Certifying the spin gap of a seven-site cluster with 12 bonds in the attractive Hubbard model

The seven sites have one orbital each, and the 12 bonds are 1–2–…–7, 1–5, 1–7, 2–5, 2–7, 3–6 and 4–7. The Hamiltonian is H = −t Σ hᵢⱼ + U Σ nᵢ↑nᵢ↓, where hᵢⱼ = Σσ (c†ᵢσ cⱼσ + h.c.) hops along a bond. Here t = 1 and U = −4, so energies are in units of t.

For eight electrons in this finite lattice model, E(S) is the lowest energy with total spin S. Which spin lies lowest, and by how much?

Bounds are rounded outwards (lower ones down, upper ones up). Gaps and percentages come from the rounded numbers.

The one-electron levels are −3.4872, −0.8705, 0 (three times), 1.2878 and 3.0698, so eight free electrons leave an open shell, with four in the three orbitals at 0. That level is spanned by |2⟩ + |3⟩ − |4⟩ − |5⟩, |4⟩ − |6⟩ and |2⟩ + |3⟩ − |4⟩ − |7⟩. Lieb's theorem for attraction gives a singlet ground state, but not the size of the gap.

S | multiplets | free electrons | E(S) ≤ (numerical eigenvector)
0 | 490 | −8.72 | −20.892
1 | 588 | −8.72 | −18.597
2 | 140 | −7.43 | −14.771
3 | 7 | −3.49 | −7.487

The trial states suggest Δ = E(1) − E(0) ≈ 2.295, but a positive lower bound on Δ needs a lower bound on E(1) above −20.892. We minimize ⟨H⟩ over moments for which ⟨A†B⟩ is a positive semidefinite matrix, and verify the dual solution in interval arithmetic. The sector enters as ⟨A†Z⟩ = 0 for Z = Σnᵢ − 8 and the total Sᶻ − S and S⁺, which annihilate a multiplet's top state. Moments are averaged over the four permutations of the sites that preserve H. Rung 0 draws A and B from 1, cᵢσ, nᵢ, nᵢ↑nᵢ↓, cᵢ↑cᵢ↓ and the spins Sᵢ, and each later rung adds a family, all together with adjoints, spin-rotated images and i ↔ j.

rung | added | moments | seconds | E(0) ≥ | E(1) ≥ | Δ ≥ | Δ ≤
0 | – | 92 and 165 | 0.06 | −24.716 | −20.716 | 0.176 | 6.119
1 | nᵢ↓cᵢ↑ on the 7 sites | 126 and 233 | 0.08 | −21.752 | −19.245 | 1.647 | 3.155
2 | c†ⱼ↓cᵢ↑cᵢ↓ on the 12 bonds | 294 and 564 | 0.3 | −21.656 | −19.094 | 1.798 | 3.059
3 | nᵢcⱼ↑ on the 12 bonds | 543 and 1037 | 0.8 | −21.089 | −18.825 | 2.067 | 2.492
4 | c†c and cc on all 21 pairs (the D, Q and G conditions) | 708 and 1502 | 3.2 | −21.011 | −18.685 | 2.207 | 2.414
5 | c†ₖ↓cᵢ↑cᵢ↓ on the 9 pairs i, k two bonds apart | 888 and 1872 | 5.4 | −20.984 | −18.654 | 2.238 | 2.387
6 | nᵢcₖ↑ on the 9 pairs i, k two bonds apart | 976 and 2065 | 8.5 | −20.958 | −18.643 | 2.249 | 2.361
7 | Sᶻᵢcⱼ↑ + S⁻ᵢcⱼ↓ on the 12 bonds | 1347 and 2902 | 18 | −20.937 | −18.628 | 2.264 | 2.340

Rung 0 is the first to prove Δ > 0, and the last bracket is 3.3% as wide as the expected gap. For the other spins, rung 0 without the condition on S⁺ gives E(S) ≥ −15.428 for all S ≥ 2. So the ground state is a singlet, and these bounds put every other spin at least 2.264 higher. Here the sectors are small enough for verified Cholesky factorizations of H − E. With the numerical eigenvectors they give −20.8928 ≤ E(0) ≤ −20.8927 and −18.5974 ≤ E(1) ≤ −18.5973, so 2.2953 ≤ Δ ≤ 2.2955. The differences of each rung's two lower bounds, 2.507, 2.562, 2.264, 2.326, 2.330, 2.315 and 2.309 from rung 1 on, are only estimates. At rung 6, a rotation-invariant mixture with only ⟨S²⟩ ≥ 2 has 976 moments and gives E(1) ≥ −20.066, a loss of 1.423. Keeping Sᶻ = 1 but dropping the condition on S⁺ gives −18.644, a loss of 0.001.

Some uncertified moments at rung 7, beside the symmetry-averaged trial states', are:

moment | S = 0, optimum | S = 0, trial | S = 1, optimum | S = 1, trial
⟨Sᶻ₁⟩ | 0.000 | 0.000 | 0.103 | 0.100
⟨Sᶻ₂⟩ | 0.000 | 0.000 | 0.143 | 0.146
⟨Sᶻ₃⟩ | 0.000 | 0.000 | 0.142 | 0.141
⟨Sᶻ₄⟩ | 0.000 | 0.000 | 0.085 | 0.076
⟨Sᶻ₅⟩ | 0.000 | 0.000 | 0.220 | 0.230
⟨h₁₂⟩ | 1.032 | 1.054 | 0.984 | 0.993
⟨h₁₅⟩ | 0.710 | 0.705 | 0.837 | 0.860
⟨h₂₃⟩ | 0.668 | 0.663 | 0.539 | 0.521
⟨h₂₅⟩ | 0.479 | 0.484 | 0.565 | 0.582
⟨h₃₄⟩ | 0.609 | 0.597 | 0.738 | 0.739
⟨h₄₅⟩ | 0.542 | 0.545 | 0.504 | 0.497
electrons per orbital at −0.8705 | 1.730 | 1.729 | 1.841 | 1.854
electrons per orbital at 0.0000 | 1.323 | 1.325 | 1.322 | 1.327
electrons per orbital at 1.2878 | 0.237 | 0.235 | 0.140 | 0.121
electrons per orbital at 3.0698 | 0.142 | 0.142 | 0.116 | 0.111

For other values of U the first rungs give these lower bounds on Δ.

U | E(0) ≤ | E(1) ≤ | difference | rung 1 | rung 2 | rung 3 | rung 4 | rung 5 | rung 6
−8 | −35.107 | −29.791 | 5.316 | 4.281 | 4.489 | 4.918 | 5.077 | 5.160 | 5.190
−2 | −14.465 | −13.416 | 1.049 | 0.798 | 0.857 | 0.969 | 1.029 | 1.038 | 1.040
1 | −6.745 | −6.723 | 0.022 | −0.086 | −0.064 | −0.031 | 0.014 | 0.016 | 0.017
2 | −4.967 | −4.902 | 0.065 | −0.306 | −0.266 | −0.169 | 0.019 | 0.028 | 0.031
4 | −1.850 | −1.714 | 0.136 | −0.787 | −0.740 | −0.529 | −0.089 | −0.068 | −0.058
8 | 3.367 | 3.490 | 0.123 | −1.377 | −1.323 | −0.964 | −0.432 | −0.399 | −0.366
16 | 12.272 | 12.256 | −0.016 | −1.748 | −1.709 | −1.133 | −0.737 | −0.694 | −0.642